Beyond T2 with three-electron density matrices: singlet difluorocarbene (CF₂), (10e, 8o)

The model geometry, chosen for the singlet, is C2v, with these bond lengths in Å: each C–F 1.29. Angle: F1–C–F2 105°. H is the Coulomb Hamiltonian of 10 electrons in the 8 natural orbitals of a ¹A₁ CASSCF/cc-pVDZ solution, with 7 inner orbitals (4 a₁, 3 b₂) kept full. This finite model is defined by its integrals in double precision, and its lower bounds say nothing about the continuum.

Orbitals (C2v labels; main atomic weights):
1 (a₁): on C; C 2s 67%, F 2p 19%
2 (b₁): π(C–F); F 2p 81%, C 2p 18%
3 (a₂): nonbonding π; F 2p 100%
4 (a₁): σ(C–F); F 2p 62%, C 2p 33%
5 (b₂): σ(C–F); F 2p 74%, C 2p 22%
6 (b₁): π*(C–F); C 2p 73%, F 2p 16%, non-valence 11%
7 (a₁): σ*(C–F); C 2p 36%, F 2p 22%, C 2s 22%, non-valence 12%
8 (b₂): σ*(C–F); C 2p 60%, F 2p 18%, non-valence 14%

The determinant Φ with occupations |22222000⟩ lies at −236.6690 hartree. E is H's lowest singlet eigenvalue, in millihartree (mEh) from there, and −E will be called the correlation energy. How much of the gap that the two-electron conditions leave do the four three-electron conditions close, and which of them matter?

Energy bounds are rounded outwards (lower ones down, upper ones up). The gaps and percentages that follow come from the printed numbers, except the last sentence's shares, which are rounded to add up to 100%.

⟨H⟩ is linear in the one- and two-electron density matrices (the moments), so its minimum under conditions that every state obeys is a lower bound, here certified in interval arithmetic. The minimizing moments are called the optimum. With annihilators a, occupations n = a†a and their total N, ⟨B†B⟩ ≥ 0 for any linear combination B of monomials aa (D), a†a† (Q) or a†a (G). For aaa (T1) or a†aa (T2), the three-electron terms cancel in ⟨B†B + BB†⟩ ≥ 0. The moments are spin-invariant, and obey the sum rules ⟨X(N − 10)⟩ = ⟨XS_z⟩ = 0 for X = 1 or a†a.

Full CI (318 ¹A₁ functions) gives a state Ψ with the leading weights |22222000⟩ 0.958, |22211011⟩ 0.0062, |22121110⟩ 0.0054, |21221101⟩ 0.0041, |21212110⟩ 0.0040, |22112101⟩ 0.0039. Ψ proves E ≤ −99.7908 and is numerically exact, so a lower bound's gap to that is its own slack. With two-electron moments alone:
conditions | E ≥ | gap | gap over −E | seconds
DQG | −106.84 | 7.0492 | 7.1% | 0.2
DQG+T1 | −103.80 | 4.0092 | 4.0% | 0.4
DQG+T1+T2 | −100.131 | 0.3402 | 0.34% | 2.3

T1 and T2 each ask only that a sum of two squares be positive. With three-electron moments as further unknowns, each square can be held positive alone: ⟨B†B⟩ ≥ 0 for B of type aaa (D3) and a†a†a† (Q3), which add up to T1, and a†aa (E3) and a†a†a (F3), which add up to T2. The sum rules, now also with X = a†a†aa, tie the 120 electron triples to the 45 pairs. The unknowns grow from 319 to 4,361, and the new conditions are matrices of these sizes, by spatial symmetry.
operators | a₁ | a₂ | b₁ | b₂
D3, Q3, spin 1/2 | 43 | 41 | 42 | 42
D3, Q3, spin 3/2 | 11 | 17 | 14 | 14
E3, F3, spin 1/2 | 132 | 124 | 128 | 128
E3, F3, spin 3/2 | 54 | 58 | 56 | 56

Each line below adds some of them to DQG+T1+T2. An eigenvalue is the least value of a condition's mean square over B with coefficients of norm 1, and the last column has those below −10⁻⁵ of the conditions left out, at the optimum found. That optimum is uncertified. Its three-electron moments do not enter ⟨H⟩ and need not be unique, so one violated inequality can sometimes be mended at no cost, even where the whole condition cannot.
added | E ≥ | gap over −E | share of the DQG+T1+T2 gap closed | seconds | eigenvalues
D3 and Q3 | −100.131 | 0.34% | 0% | 70 | E3 −0.0016, F3 −0.0022
E3 | −99.9867 | 0.20% | 42% | 72 | Q3 −0.0010, F3 −0.0017
F3 | −99.8225 | 0.032% | 91% | 68 | D3 −0.00008, Q3 −0.00001, E3 −0.00020
E3 and F3 | −99.8052 | 0.014% | 96% | 76 | –
all four | −99.8030 | 0.012% | 96% | 79 | –

With D3 and Q3, the optimum violates F3, for example on orbitals 1 [on C], 3 [nonbonding π], 4 [σ(C–F)], 6 [π*(C–F)] and 7, 8 [σ*(C–F)]. Take B₁ = a†₆↑a†₈↑a₁↓, B₂ = a†₁↑a†₈↑a₆↓ and B₃ = a†₃↑a†₄↑a₇↓.
rounded mean of | Ψ | optimum
B₁†B₁ = n₁↓(1−n₆↑)(1−n₈↑) = n₁↓ − n₁↓n₆↑ − n₁↓n₈↑ + n₁↓n₆↑n₈↑ | 0.97219 | 0.97184
B₂†B₂ = (1−n₁↑)n₆↓(1−n₈↑) | 0.00224 | 0.00211
B₃†B₃ = (1−n₃↑)(1−n₄↑)n₇↓ | 0.00006 | 0.00002
B₁†B₂ = −(1−n₈↑)a†₁↑a†₁↓a₆↓a₆↑ | 0.04524 | 0.04536
B₁†B₃ = a†₁↓a₈↑a₆↑a†₃↑a†₄↑a₇↓ = −a†₁↓a†₃↑a†₄↑a₈↑a₇↓a₆↑ | 0.00160 | 0.00201
B₂†B₃ = a†₆↓a₈↑a₁↑a†₃↑a†₄↑a₇↓ = −a†₃↑a†₄↑a†₆↓a₈↑a₇↓a₁↑ | 0.00006 | −0.00012
For B = B₁ − 17B₂ − 16B₃, the last column gives ⟨B†B⟩ = 0.97184 + 289×0.00211 + 256×0.00002 − 34×0.04536 − 32×0.00201 − 544×0.00012 = −0.08509, against 0.07819 in Ψ. T2 lets this pass, because the optimum's ⟨BB†⟩ is about 252, which makes up for it. Imposing this 3×3 block alone gains next to nothing.

With E3, the optimum violates F3, for example on orbitals 1 [on C], 2 [π(C–F)] and 3 [nonbonding π]. Take B₁ = a†₁↑a†₃↑a₂↓ and B₂ = a†₁↑a†₂↑a₃↓.
rounded mean of | Ψ | optimum
B₁†B₁ = (1−n₁↑)n₂↓(1−n₃↑) = n₂↓ − n₁↑n₂↓ − n₂↓n₃↑ + n₁↑n₂↓n₃↑ | 0.00009 | −0.00003
B₂†B₂ = (1−n₁↑)(1−n₂↑)n₃↓ | 0.00001 | −0.00005
B₁†B₂ = −(1−n₁↑)a†₂↑a†₂↓a₃↓a₃↑ | 0.00000 | −0.00031
The last column's −0.00005 for B₂ is already impossible, and the cross term makes it worse. For B = B₁ + B₂, ⟨B†B⟩ = −0.00003 − 0.00005 − 2×0.00031 = −0.00070, against 0.00010 in Ψ. T2 lets this pass, because the optimum's ⟨BB†⟩ is about 0.010, which makes up for it. Imposing this 2×2 block alone gives E ≥ −99.9857, closing 0.5% of the gap of that rung.

The optima can be compared with Ψ. In this selection, n with no arrow counts both spins, and S is an orbital's spin.
rounded mean of | Ψ | all four | DQG+T1+T2 | DQG
n₁ | 1.993 | 1.993 | 1.993 | 1.990
n₂ | 1.986 | 1.986 | 1.986 | 1.983
n₃ | 1.983 | 1.983 | 1.982 | 1.980
n₄ | 1.977 | 1.977 | 1.977 | 1.975
n₅ | 1.975 | 1.975 | 1.975 | 1.974
n₆ | 0.035 | 0.035 | 0.036 | 0.043
n₇ | 0.027 | 0.027 | 0.027 | 0.027
n₈ | 0.023 | 0.023 | 0.024 | 0.027
a†₆↑a†₆↓a₃↓a₃↑ | −0.056 | −0.056 | −0.057 | −0.062
a†₇↑a†₇↓a₄↓a₄↑ | −0.049 | −0.050 | −0.050 | −0.066
a†₆↑a†₆↓a₂↓a₂↑ | −0.047 | −0.047 | −0.048 | −0.060
S₃·S₆ | −0.007 | −0.007 | −0.007 | −0.007
S₂·S₆ | −0.006 | −0.006 | −0.006 | −0.005

So −99.8030 ≤ E ≤ −99.7908. The three-electron conditions divide the gap by about 0.3402/0.0122 = 28, for 34 times the run time. What is left is the sum of the certificate's squares in Ψ. In the one found, before rounding, F3 holds 59%, E3 holds 34% and Q3 holds 7%.